Is FCNO linear or bent?

Let ρ be the departure of the F–C–N angle of FCNO from 180°, in radians, and model the bend as motion in a whole plane with radius ρ. In cm⁻¹,

H = −3.72∇² + V, V = −6490ρ² + 4994ρ⁴.

V was fitted to CCSD(T)/def2-TZVPP energies along a relaxed scan, cut at ρ = 1.1 to suit the fit (rms error 20 cm⁻¹), and K = 3.72 comes from the mass-weighted length of that path's inner part; the rounded numbers define H. Its levels E(n, ℓ) have n radial nodes and angular momentum ℓ. Bound γ = 1 − 4[E(0,1) − E(0,0)]/[E(1,0) − E(0,0)], which is −1 for a harmonic linear molecule and +1 for a rigidly bent one. All claims are about this model, not about experiment.

Bounds, including derived ones, are rounded outwards (lower ones down, upper ones up). Slacks come from the printed numbers.

V is lowest, −2108.5, at an angle of 133.8°. Put t = ρ². The uncertainty relation in sector ℓ is ⟨−∇²⟩⟨t⟩ ≥ (ℓ + 1)², so a line under V(t) gives a bound. V exceeds its tangent at t = b by 4994(t − b)². For ℓ = 0, b = 0.6507 gives −2114.51 + 2√(3.72·9.1916), so E(0,0) ≥ −2103. For ℓ = 1, b = 0.653 gives −2129.49 + 4√(3.72·32.164), so E(0,1) ≥ −2086. For ℓ = 2, b = 0.658 gives −2162.22 + 6√(3.72·82.104), so E(0,2) ≥ −2058.

From above, the radial function ρ^p exp(−kt) has ⟨tʲ⟩ = (p + 1)…(p + j)/(2k)ʲ and kinetic energy 2Kk(1 + ℓ²/p), or 2Kk at ℓ = 0. For ℓ = 0, p = 17 and k = 14.3 give kinetic energy 106.39 and ⟨V⟩ = −4084.62 + 2088.06, so E(0,0) ≤ −1890.1. For ℓ = 1, p = 18 and k = 15 give kinetic energy 117.80 and ⟨V⟩ = −4110.33 + 2108.58, so E(0,1) ≤ −1883.9. For ℓ = 2, p = 18 and k = 14.9 give kinetic energy 135.49 and ⟨V⟩ = −4137.92 + 2136.98, so E(0,2) ≤ −1865.4.

Barta's bound, the least local energy Hψ/ψ of a nodeless radial function, can follow the shape of V. The function exp(−29.8t)(1 + 1.44t)^39 has local energy

(−392.237 − 15552.3t + 20885.6t² − 26475.6t³ + 10355.6t⁴)/(1 + 1.44t)²,

which dips to −1896.27 at t = 0.47 and −1896.13 at t = 0.8. The table gives its minimum, checked by Sturm's theorem, and each bound's slack, which is its distance to the opposite bound in the last row of the final table, relative to the zero-point energy 215.2.

ℓ | Barta's function | bound | slack | slack of the tangent | slack from above
0 | exp(−29.8t)(1 + 1.44t)^39 | −1896.3 | 1.4% | 97% | 1.5%
1 | ρ exp(−30.883t)(1 + 1.28t)^42 | −1889.8 | 1.3% | 92% | 1.5%
2 | ρ² exp(−31.7t)(1 + 1.14t)^45 | −1870.8 | 1.1% | 88% | 1.4%

E(1,0) has a node, so Barta's bound does not reach it. Write V = −6042.74 + 4496.8ρ² + 4994(ρ² − 1.1)², and replace the square of R = ρ² − 1.1 by RPR ≤ R², where P projects on N states of the oscillator in front, as Bazley and Fox do. That lowers every level and leaves a finite matrix. With Ritz values from above, in N + 1 states:

N | E(0,0) | E(0,1) | E(0,2) | E(1,0) | γ | time
3 | [−4237, −1097] | [−3981, −1233] | [−3725, −1330] | [−3715, −336] | no bound | 10 ms
6 | [−2716, −1768] | [−2471, −1810] | [−2232, −1825] | [−2163, −1127] | no bound | 20 ms
9 | [−1896.2, −1893.1] | [−1889.8, −1886.9] | [−1870.1, −1868.2] | [−1485, −1466] | [0.908, 0.970] | 20 ms
12 | [−1893.323, −1893.307] | [−1887.082, −1887.067] | [−1868.4309, −1868.4234] | [−1472.73, −1472.60] | [0.94050, 0.94082] | 20 ms
15 | [−1893.3092, −1893.3089] | [−1887.0690, −1887.0689] | [−1868.4245, −1868.4244] | [−1472.6341, −1472.6321] | [0.940663, 0.940669] | 20 ms
18 | [−1893.3090, −1893.3089] | [−1887.0690, −1887.0689] | [−1868.4245, −1868.4244] | [−1472.6325, −1472.6323] | [0.940666, 0.940668] | 30 ms

So in this model FCNO is close to the bent limit. Its ground level lies below the barrier to linearity, by about 1890 cm⁻¹. E(1,0) − E(0,2), which is zero for an oscillator, lies in [395.79, 395.80].

Gaps and ratios use the printed bounds unless stated. Intermediate decimals and uncertified values are each rounded from full precision. The verdict uses the row N = 18.